Order of two Bloch levels at k = (1/2, 0, 0) in a monoclinic lattice with space group P2₁/c

A particle in the infinite continuum has H = −∇² + V, with

V = −0.2 C₁ + 0.2 C₂ − 0.2 C₃ − 0.1 C₄
C₁ = cos x
C₂ = sin x sin y
C₃ = cos(x − z) cos y
C₄ = cos 2x

The coordinates are the phases bᵢ·r of the cell's reciprocal basis, so ∇² = ∂x² + 0.5∂x∂z + 1.25∂y² + 1.5∂z², with energies in units of ħ²b₁²/2m. Reciprocal vectors G = (h, j, l) have integer entries, and |G|² = h² + 0.5hl + 1.25j² + 1.5l².

At Bloch vector k = (1/2, 0, 0), sector A is even under (x, y, z) → (x, −y + π, z + π), and odd under (−x, −y, −z). Sector B is even under (−x, −y, −z) and (x, −y + π, z + π). Bound their lowest levels, E_A and E_B, and Δ = E_B − E_A.

Bounds are rounded outwards (lower ones down, upper ones up). Percentages, and bounds on Δ for this V, come from the printed numbers.

Term by term V ≥ −(0.2×1 + 0.2×1 + 0.2×1 + 0.1×1) = −0.7, and subdividing the cell proves V ≥ v = −0.501.

Sector A has symmetrized waves of kinetic energy 0.25, 1.5, 2.25, …, of which twelve are needed.

function | kinetic energy t | mean square
f₁ = sin(x/2) | 0.25 | 1/2
f₂ = cos(x/2) sin y | 1.5 | 1/4
f₃ = sin(3x/2) | 2.25 | 1/2
f₄ = sin(x/2 − z) cos y | 2.75 | 1/4
f₅ = cos(3x/2) sin y | 3.5 | 1/4
f₆ = sin(3x/2 − z) cos y | 4.25 | 1/4
f₇ = sin(x/2) cos 2y | 5.25 | 1/4
f₈ = sin(5x/2) | 6.25 | 1/2
f₉ = cos(x/2 − z) sin 2y | 6.5 | 1/4
f₁₀ = sin(3x/2) cos 2y | 7.25 | 1/4
f₁₁ = cos(5x/2) sin y | 7.5 | 1/4
f₁₂ = cos(3x/2 − z) sin 2y | 8 | 1/4

C₁f₁ = −(1/2) f₁ + (1/2) f₃
C₂f₁ = (1/2) f₂ − (1/2) f₅
C₃f₁ = −(1/2) f₄ + (1/2) f₆
C₄f₁ = −(1/2) f₃ + (1/2) f₈
Vf₁ = 0.1 f₁ + 0.1 f₂ − 0.05 f₃ + 0.1 f₄ − 0.1 f₅ − 0.1 f₆ − 0.05 f₈
C₁f₂ = (1/2) f₂ + (1/2) f₅
C₂f₂ = (1/4) f₁ + (1/4) f₃ − (1/4) f₇ − (1/4) f₁₀
C₃f₂ = (1/4) f₉ + (1/4) f₁₂
C₄f₂ = (1/2) f₅ + (1/2) f₁₁
Vf₂ = 0.05 f₁ − 0.1 f₂ + 0.05 f₃ − 0.15 f₅ − 0.05 f₇ − 0.05 f₉ − 0.05 f₁₀ − 0.05 f₁₁ − 0.05 f₁₂

So f₁ has energy θ = 0.25 + 0.1 = 0.35, and squared couplings (after normalization) w₂ = 0.1²/2 = 0.005, w₃ = 0.05² = 0.0025, w₄ = 0.1²/2 = 0.005, w₅ = 0.1²/2 = 0.005, w₆ = 0.1²/2 = 0.005 and w₈ = 0.05² = 0.0025. Orthogonal to f₁ and f₂, H ≥ t + v ≥ 2.25 − 0.501 = 1.749. So E = 0.3372 is a lower bound if the Schur complement of H − E on f₁ and f₂ is nonnegative. Each other function lowers that by at most the product of its couplings over t + v − E, which leaves 1/2 × [[a, b], [b, c]], with
a = 0.0128 − 0.0025/1.4118 − 0.005/1.9118 − 0.005/2.6618 − 0.005/3.4118 − 0.0025/5.4118 ≥ 0.0046
c = 0.5314 − 0.0025/1.4118 − 0.01125/2.6618 − 0.00125/4.4118 − 0.00125/5.6618 − 0.00125/6.4118 − 0.00125/6.6618 − 0.00125/7.1618 ≥ 0.52434
|b| = |0.05 + 0.0025/1.4118 − 0.0075/2.6618| ≤ 0.04896
As a > 0 and ac ≥ b², E_A ≥ 0.3372. From above, f₁ + u f₂ has energy (0.35 + 0.1 u + 0.7 u²)/(1 + 0.5 u²), and u = −0.095 gives E_A ≤ 0.3453.

Sector B starts at t = 0.25, 1.5, 2.25, …, of which eleven are needed.

function | t | mean square
g₁ = cos(x/2) | 0.25 | 1/2
g₂ = sin(x/2) sin y | 1.5 | 1/4
g₃ = cos(3x/2) | 2.25 | 1/2
g₄ = cos(x/2 − z) cos y | 2.75 | 1/4
g₅ = cos(x/2 + z) cos y | 3.25 | 1/4
g₆ = sin(3x/2) sin y | 3.5 | 1/4
g₇ = cos(3x/2 − z) cos y | 4.25 | 1/4
g₈ = cos(5x/2) | 6.25 | 1/2
g₉ = sin(5x/2) sin y | 7.5 | 1/4
g₁₀ = cos(5x/2 − z) cos y | 7.75 | 1/4
g₁₁ = cos(7x/2) | 12.25 | 1/2

C₁g₁ = (1/2) g₁ + (1/2) g₃
C₂g₁ = (1/2) g₂ + (1/2) g₆
C₃g₁ = (1/2) g₄ + (1/2) g₇
C₄g₁ = (1/2) g₃ + (1/2) g₈
Vg₁ = −0.1 g₁ + 0.1 g₂ − 0.15 g₃ − 0.1 g₄ + 0.1 g₆ − 0.1 g₇ − 0.05 g₈
C₁g₃ = (1/2) g₁ + (1/2) g₈
C₂g₃ = −(1/2) g₂ + (1/2) g₉
C₃g₃ = (1/2) g₅ + (1/2) g₁₀
C₄g₃ = (1/2) g₁ + (1/2) g₁₁
Vg₃ = −0.15 g₁ − 0.1 g₂ − 0.1 g₅ − 0.1 g₈ + 0.1 g₉ − 0.1 g₁₀ − 0.05 g₁₁

Here θ = 0.25 − 0.1 = 0.15, and w₂ = 0.1²/2 = 0.005, w₃ = 0.15² = 0.0225, w₄ = 0.1²/2 = 0.005, w₆ = 0.1²/2 = 0.005, w₇ = 0.1²/2 = 0.005 and w₈ = 0.05² = 0.0025. Keeping g₁ and g₃, with E = 0.1283 below 1.5 − 0.501:
a = 0.0217 − 0.005/0.8707 − 0.005/2.1207 − 0.005/2.8707 − 0.005/3.6207 − 0.0025/5.6207 ≥ 0.01003
c = 2.1217 − 0.005/0.8707 − 0.005/2.6207 − 0.01/5.6207 − 0.005/6.8707 − 0.005/7.1207 − 0.0025/11.6207 ≥ 2.11062
|b| = |−0.15 + 0.005/0.8707 − 0.005/5.6207| ≤ 0.14515
As a > 0 and ac ≥ b², E_B ≥ 0.1283. From above, g₁ + u g₃ has energy (0.15 − 0.3 u + 2.25 u²)/(1 + u²), and u = 0.071 gives E_B ≤ 0.1394.

So far −0.217 ≤ Δ ≤ −0.1978, which already puts B lower. Now let P project on a sector's n functions of least kinetic energy, listed above or not. Ritz's upper bound ignores the rest. Schur's lower bound keeps the couplings to them, but lowers V to −0.501 among them. Aronszajn's lowers W = V + 0.501 ≥ 0 to WP(PWP)⁻¹PW, and also bounds the second level, which Temple's inequality needs.

sector | n | Ritz (upper) | Schur | Aronszajn | Temple | (upper − best lower)/splitting | time
A | 1 | 0.350 | 0.334 | 0.334 | 0.312 | 7.7% | 4 ms
A | 3 | 0.3437 | 0.3377 | 0.3378 | 0.3279 | 2.8% | 3 ms
A | 7 | 0.33930 | 0.33879 | 0.33880 | 0.33669 | 0.24% | 4 ms
A | 16 | 0.3388448 | 0.3388374 | 0.3388374 | 0.3387896 | 0.0036% | 5 ms
A | 36 | 0.33883831 | 0.33883786 | 0.33883786 | 0.33883287 | 0.00022% | 7 ms
B | 1 | 0.150 | 0.124 | 0.126 | 0.097 | 12% | 3 ms
B | 3 | 0.1365 | 0.1302 | 0.1303 | 0.1236 | 3.0% | 3 ms
B | 7 | 0.13162 | 0.13103 | 0.13104 | 0.12937 | 0.28% | 3 ms
B | 16 | 0.131109 | 0.131080 | 0.131081 | 0.130968 | 0.013% | 4 ms
B | 36 | 0.13108325 | 0.13108269 | 0.13108270 | 0.13107834 | 0.00026% | 6 ms

Hence −0.20775561 ≤ Δ ≤ −0.20775461, and B is lower. Among all the levels at this k (uncertified), E_A is band 2 and E_B is band 1.

First-order perturbation theory gives Δ = −0.2. Second order gives 0.35 − 0.005/1.25 − 0.0025/2 − 0.005/2.5 − 0.005/3.25 − 0.005/4 − 0.0025/6 ≈ 0.33954 for A, which is provably too high, by about 0.34% of |Δ|. For B it gives 0.15 − 0.005/1.25 − 0.0225/2 − 0.005/2.5 − 0.005/3.25 − 0.005/4 − 0.0025/6 ≈ 0.12954, which is provably too low, by about 0.74% of |Δ|.

With λV in place of V, the two unrounded second-order sums predict Δ ≈ −0.2 λ − 0.01 λ².

λ | predicted | certified Δ
−1 | 0.190 | [0.187, 0.188]
0.25 | −0.0506 | [−0.0506, −0.0505]
0.5 | −0.103 | [−0.103, −0.102]
1 | −0.210 | [−0.208, −0.207]
2 | −0.440 | [−0.422, −0.421]
4 | −0.960 | [−0.802, −0.801]